Checking a proposed bound for eight Pauli strings on three qubits

Each site has a spin ½ with Pauli matrices X, Y, Z, and a string is a product of these. A bound on the lowest eigenvalue E₀ is claimed by adding the numbered lines. Is the proof sound, and is the claim true?
  (a) H = X₂ − Y₂ − Z₃ + Y₁Z₂ − Z₁Y₂ − Y₂Z₃ + X₁X₂X₃ + Z₁Y₂X₃
    (1) −Y₂ − Z₃ − Y₂Z₃ ≥ −1, as the strings commute, and their product keeps the three terms from all being negative
    (2) Y₁Z₂ + X₁X₂X₃ + Z₁Y₂X₃ ≥ −1, as one term is frustrated
    (3) X₂ − Z₁Y₂ ≥ −√2, as these anticommute
    Claim: E₀ ≥ −2 − √2
  (b) H = 4X₂ + Y₂ − 4Z₃ − 4Y₁Z₂ + 4Z₁Y₂ + 2Y₂Z₃ − X₁X₂X₃ + 2Z₁Y₂X₃
    (1) −4Y₁Z₂ − X₁X₂X₃ + 2Z₁Y₂X₃ ≥ −5, as one term is frustrated
    (2) 4X₂ + 4Z₁Y₂ ≥ −4√2, as these anticommute
    (3) Y₂ ≥ −1
    (4) −4Z₃ ≥ −4
    (5) 2Y₂Z₃ ≥ −2
    Claim: E₀ ≥ −12 − 4√2
  (c) H = −X₂ + 2Y₂ − 3Z₃ + Y₁Z₂ − 2Z₁Y₂ + Y₂Z₃ + 3X₁X₂X₃ − 2Z₁Y₂X₃
    (1) −X₂ − 2Z₁Y₂ ≥ −√5, as these anticommute
    (2) Y₁Z₂ + Y₂Z₃ ≥ −√2, as these anticommute
    (3) 2Y₂ + 3X₁X₂X₃ ≥ −√13, as these anticommute
    (4) −2Z₁Y₂X₃ − 3Z₃ ≥ −√13, as these anticommute
    Claim: E₀ ≥ −√2 − √5 − 2√13
  (d) H = −X₂ − Y₂ + 4Z₃ − 3Y₁Z₂ − 3Z₁Y₂ + Y₂Z₃ − 2X₁X₂X₃ − 4Z₁Y₂X₃
    (1) −X₂ − 3Y₁Z₂ + Y₂Z₃ ≥ −√11, as these anticommute
    (2) −Y₂ − 2X₁X₂X₃ ≥ −√5, as these anticommute
    (3) −3Z₁Y₂ ≥ −3
    (4) −4Z₁Y₂X₃ + 4Z₃ ≥ −4√2, as these anticommute
    Claim: E₀ ≥ −3 − 4√2 − √5 − √11

Proved bounds are rounded outwards (lower ones down, upper ones up). Percentages come from the rounded numbers as printed.

(a) Line by line:
(1) (−Y₂)(−Z₃) = Y₂Z₃, so when the first two terms are negative the third is negative too. The least value is −3, not −1.
(2) (Y₁Z₂)(X₁X₂X₃) = Z₁Y₂X₃, so when the first two terms are negative the third is positive. The cheapest term to give up leaves −1.
(3) (X₂ − Z₁Y₂)² = 2, so the minimum is −√2.
The left sides add up to H. With line (1) corrected, the argument proves only E₀ ≥ −3 − 1 − √2 = −4 − √2 ≥ −5.4143, against the claimed −2 − √2 ≈ −3.4142.

For an upper bound, take the state (unnormalized, with Z = 1 on ↑):
  7|↑↑↑⟩ − |↑↑↓⟩ + (−2 + 7i)|↑↓↑⟩ − i|↑↓↓⟩ − i|↓↑↑⟩ + (1 − i)|↓↑↓⟩ − |↓↓↑⟩ − |↓↓↓⟩ on sites 1, 2 and 3, with ⟨X₂⟩ = −30/109, ⟨Y₂⟩ = ⟨Y₂Z₃⟩ = 96/109, ⟨Z₃⟩ = 99/109, ⟨Y₁Z₂⟩ = ⟨Z₁Y₂X₃⟩ = −24/109, ⟨Z₁Y₂⟩ = 104/109, ⟨X₁X₂X₃⟩ = −28/109
This gives ⟨H⟩ = −30/109 − 96/109 − 99/109 − 24/109 − 104/109 − 96/109 − 28/109 − 24/109 = −501/109 ≤ −4.5963. That is below the claimed bound, so the claim is false.

Hence −5.4143 ≤ E₀ ≤ −4.5963, a gap of 18% of the trial energy's depth below the spectrum's mean (at 0). Numerically (uncertified) E₀ ≈ −4.6197, so the lower bound has 97% of the slack.

(b) Line by line:
(1) (−Y₁Z₂)(−X₁X₂X₃) = Z₁Y₂X₃, so when the first two terms are negative the third is positive. The cheapest term to give up leaves −5.
(2) (4X₂ + 4Z₁Y₂)² = 32, so the minimum is −4√2.
(3) (Y₂)² = 1, so the minimum is −1.
(4) (−4Z₃)² = 16, so the minimum is −4.
(5) (2Y₂Z₃)² = 4, so the minimum is −2.
The left sides add up to H. So the proof is sound, and E₀ ≥ −12 − 4√2 ≥ −17.6569.

For an upper bound, take these blocks side by side:
  7|↑↑⟩ + (−3 − 6i)|↑↓⟩ + (1 + 3i)|↓↑⟩ − 3|↓↓⟩ on sites 1 and 2, with ⟨X₂⟩ = −48/113, ⟨Y₂⟩ = −66/113, ⟨X₁X₂⟩ = −84/113, ⟨Y₁Z₂⟩ = 78/113, ⟨Z₁Y₂⟩ = −102/113
  7|↑⟩ + |↓⟩ on site 3, with ⟨X₃⟩ = 7/25, ⟨Z₃⟩ = 24/25
A term's mean is the product of its parts' means in the blocks. This gives ⟨H⟩ = 4·(−48/113) − 66/113 − 4·(24/25) − 4·(78/113) + 4·(−102/113) + 2·(−66/113)·(24/25) − (−84/113)·(7/25) + 2·(−102/113)·(7/25) ≤ −13.9136.

Hence −17.6569 ≤ E₀ ≤ −13.9136, a gap of 27% of the trial energy's depth below the spectrum's mean (at 0). Numerically E₀ ≈ −13.9785, so the lower bound has 98% of the slack.

(c) Line by line:
(1) (−X₂ − 2Z₁Y₂)² = 5, so the minimum is −√5.
(2) (Y₁Z₂ + Y₂Z₃)² = 2, so the minimum is −√2.
(3) (2Y₂ + 3X₁X₂X₃)² = 13, so the minimum is −√13.
(4) (−2Z₁Y₂X₃ − 3Z₃)² = 13, so the minimum is −√13.
The left sides add up to H. So the proof is sound, and E₀ ≥ −√2 − √5 − 2√13 ≥ −10.8614.

For an upper bound, take the state:
  2i|↑↑↑⟩ + 2i|↑↑↓⟩ − 2|↑↓↑⟩ − 2|↑↓↓⟩ + 6|↓↑↑⟩ + 2|↓↑↓⟩ + (1 − 6i)|↓↓↑⟩ − 2i|↓↓↓⟩ on sites 1, 2 and 3, with ⟨X₂⟩ = 12/97, ⟨Y₂⟩ = ⟨Y₁Z₂⟩ = ⟨Y₂Z₃⟩ = ⟨X₁X₂X₃⟩ = −64/97, ⟨Z₃⟩ = 65/97, ⟨Z₁Y₂⟩ = 96/97, ⟨Z₁Y₂X₃⟩ = 64/97
This gives ⟨H⟩ = −12/97 + 2·(−64/97) − 3·(65/97) − 64/97 − 2·(96/97) − 64/97 + 3·(−64/97) − 2·(64/97) = −975/97 ≤ −10.0515.

Hence −10.8614 ≤ E₀ ≤ −10.0515, a gap of 8.1% of the trial energy's depth below the spectrum's mean (at 0). Numerically E₀ ≈ −10.0863, so the lower bound has 96% of the slack.

(d) Line by line:
(1) (−X₂ − 3Y₁Z₂ + Y₂Z₃)² = 11, so the minimum is −√11.
(2) (−Y₂ − 2X₁X₂X₃)² = 5, so the minimum is −√5.
(3) (−3Z₁Y₂)² = 9, so the minimum is −3.
(4) (−4Z₁Y₂X₃ + 4Z₃)² = 32, so the minimum is −4√2.
The left sides add up to H. So the proof is sound, and E₀ ≥ −3 − 4√2 − √5 − √11 ≥ −14.2096.

For an upper bound, take these blocks side by side:
  7|↑↑⟩ + (1 + 7i)|↑↓⟩ + (1 + 5i)|↓↑⟩ + 5|↓↓⟩ on sites 1 and 2, with ⟨X₂⟩ = 4/25, ⟨Y₂⟩ = 8/25, ⟨X₁X₂⟩ = 71/75, ⟨Y₁Z₂⟩ = 14/15, ⟨Z₁Y₂⟩ = 74/75
  |↑⟩ + 2|↓⟩ on site 3, with ⟨X₃⟩ = 4/5, ⟨Z₃⟩ = −3/5
This gives ⟨H⟩ = −4/25 − 8/25 + 4·(−3/5) − 3·(14/15) − 3·(74/75) + (8/25)·(−3/5) − 2·(71/75)·(4/5) − 4·(74/75)·(4/5) = −13.504.

Hence −14.2096 ≤ E₀ ≤ −13.504, a gap of 5.2% of the trial energy's depth below the spectrum's mean (at 0). Numerically E₀ ≈ −13.6013, so the lower bound has 86% of the slack.